Saturation field of competing exchange on the J₁–J₂–J₃ honeycomb lattice, J = (−3, 1, 1)

Spins 1/2 sit on the infinite J₁–J₂–J₃ honeycomb lattice. Its 2D cell has two sites (A1, A2), and A2(−1,0) is A2 shifted by (−1,0) cells. Each cell's twelve bonds form three symmetry classes:
class 1, J₁ = −3: A1–A2, A1–A2(−1,0), A1–A2(0,−1) (first neighbours, making a connected net)
class 2, J₂ = 1: A1–A1(1,0), A1–A1(0,1), A1–A1(1,−1), A2–A2(1,0), A2–A2(0,1), A2–A2(1,−1) (second neighbours, making separate nets)
class 3, J₃ = 1: A1–A2(1,−1), A1–A2(−1,1), A1–A2(−1,−1) (third neighbours, making separate nets)
H = Σ J Sᵢ·Sⱼ − h Σ Sᶻᵢ counts each bond once, with ħ = 1. Bound h*, the least h at which the fully polarized state is a ground state.

Bounds are rounded outwards (lower ones down, upper ones up), and a tiny safety margin can shift even round values. Gaps and percentages come from the printed bounds.

Let p₁, p₂, p₃ average the singlet projector Π = 1/4 − S·S by class, and n average ν = 1/2 − Sᶻ. A cell's energy exceeds the polarized state's by 9p₁ − 6p₂ − 3p₃ + 2hn. Since 0 ≤ Πᵢⱼ ≤ νᵢ + νⱼ, and the antiferromagnetic couplings sum to 9 at A1, h* ≤ 9.

Give a magnon, or one flipped spin, the amplitudes u = 1, 1 on A1, A2, changing sign with each step along the second axis. A bond's Π is then (Δu)²/2, and by class Σ(Δu)² is 4, 4 × 2² = 16 and 3 × 2² = 12. So h* ≥ (−3 × 4 + 16 + 12)/(2 × 2) = 4.

Each of these optimized states lies below the polarized one for h under its entry, by interval arithmetic.
state | h* ≥
two magnons over 3000 nearby relative positions, with Bloch phases (0°, 0°) per cell | 4.030
four unentangled spins, repeated by (1,0) (1,−2), with n = 0.06 | 3.751
one 16-site cluster, repeated by (3,−2) (1,2), with n = 0.12 | 3.818
one 16-site cluster joined by four 4-site gates, repeated by (2,−2) (1,3), with n = 0.14 | 3.847
A search for compact bound states of three or four magnons found none that beats one magnon.

Spread the coefficients of 9p₁ − 6p₂ − 3p₃ + 2hn over a cluster to make an operator W, perhaps with added terms whose weights cancel over equivalent places. If W ≥ 0, then summing its symmetry copies shows that no state lies below the polarized one, so h* ≤ h. Here are six of 50 clusters tried with tuned weights, each the best trade-off of bound and simplicity in its size range, except II, picked as a weaker contrast:
I, A1 with four of its twelve neighbours: A1, A2, A2(−1,0), A2(0,−1), A2(−1,−1)
II, a 6-site simplex: A1, A2, A1(1,0), A2(0,−1), A1(1,−1), A2(1,−1)
III, A1 with six of its twelve neighbours: A1, A2, A2(−1,0), A2(0,−1), A2(−1,−1), A1(1,0), A1(0,1)
IV, A1 with eight of its twelve neighbours: A1, A2, A2(−1,0), A2(0,−1), A2(−1,−1), A1(−1,0), A1(0,−1), A1(1,−1), A1(−1,1)
V, a 6-site simplex with six of its 18 neighbours: A1, A2, A1(1,0), A2(0,−1), A1(1,−1), A2(1,−1), A1(0,1), A1(0,−1), A2(1,0), A2(−1,0), A1(2,−1), A2(1,−2)
VI, a tetrahedron with eight of its 20 neighbours and two further sites: A1, A2, A1(1,−1), A2(1,−1), A1(1,0), A2(0,−1), A1(0,−1), A2(1,0), A1(2,1), A2(−1,−2), A1(0,1), A2(−1,0), A1(2,−1), A2(1,−2)
The table has the best h at which a search by Newton's method certified each, to 0.001, with the number of free weights in brackets.
cluster | sites | equal weights | tuned weights | added pair terms | added three-site terms | gap relative to 4.030 | seconds
I | 5 | 9.003 | 4.680 (6) | 4.625 (12) | 4.602 (18) | 14% | 0.5
II | 6 | 5.251 | none free | none free | none free | 30% | 0.4
III | 7 | 6.964 | 4.565 (11) | 4.511 (25) | 4.506 (61) | 12% | 2
IV | 9 | 5.472 | 4.510 (17) | 4.452 (47) | not run | 10% | 2
V | 12 | 5.201 | 4.376 (4) | 4.358 (10) | not run | 8.1% | 5
VI | 14 | 5.680 | 4.362 (15) | 4.326 (51) | not run | 7.3% | 27

At h = 4.38, number the sites of V from 1 to 12 and share out these weights evenly:
Π, class 1, total 9: 6 over 1–2, 1–4, 2–3, 3–6, 4–5, 5–6; 3 over 1–10, 2–7, 3–9, 4–8, 5–12, 6–11
Π, class 2, total −6: −2.21 over 1–3, 1–5, 2–4, 2–6, 3–5, 4–6; −3.79 over 1–7, 1–8, 2–9, 2–10, 3–7, 3–11, 4–10, 4–12, 5–8, 5–11, 6–9, 6–12
Π, class 3, total −3: −2.23 over 1–6, 2–5, 3–4; −0.77 over 7–9, 7–10, 8–10, 8–12, 9–11, 11–12
ν, total 8.76: 5.93 over 1, 2, 3, 4, 5, 6; 2.83 over 7, 8, 9, 10, 11, 12
With 1 to 6 flipped spins, W's lowest levels are 0.0021, 0.00063, 0.066, 0.28, 0.63, 1.0, and no other sector of flipped spins goes below the least of them. Interval Cholesky factorization proves W ≥ 0.00063 outside the polarized state, where it vanishes, so h* ≤ 4.38. The table's 4.376 comes from a separate certificate at that h, with the weights tuned to seven decimals.

The best upper bound is the table's entry for VI with added pair terms, whose certificate isn't printed. So 4.030 ≤ h* ≤ 4.326. Cluster VI closes 94% of the distance from 9 to 4.030.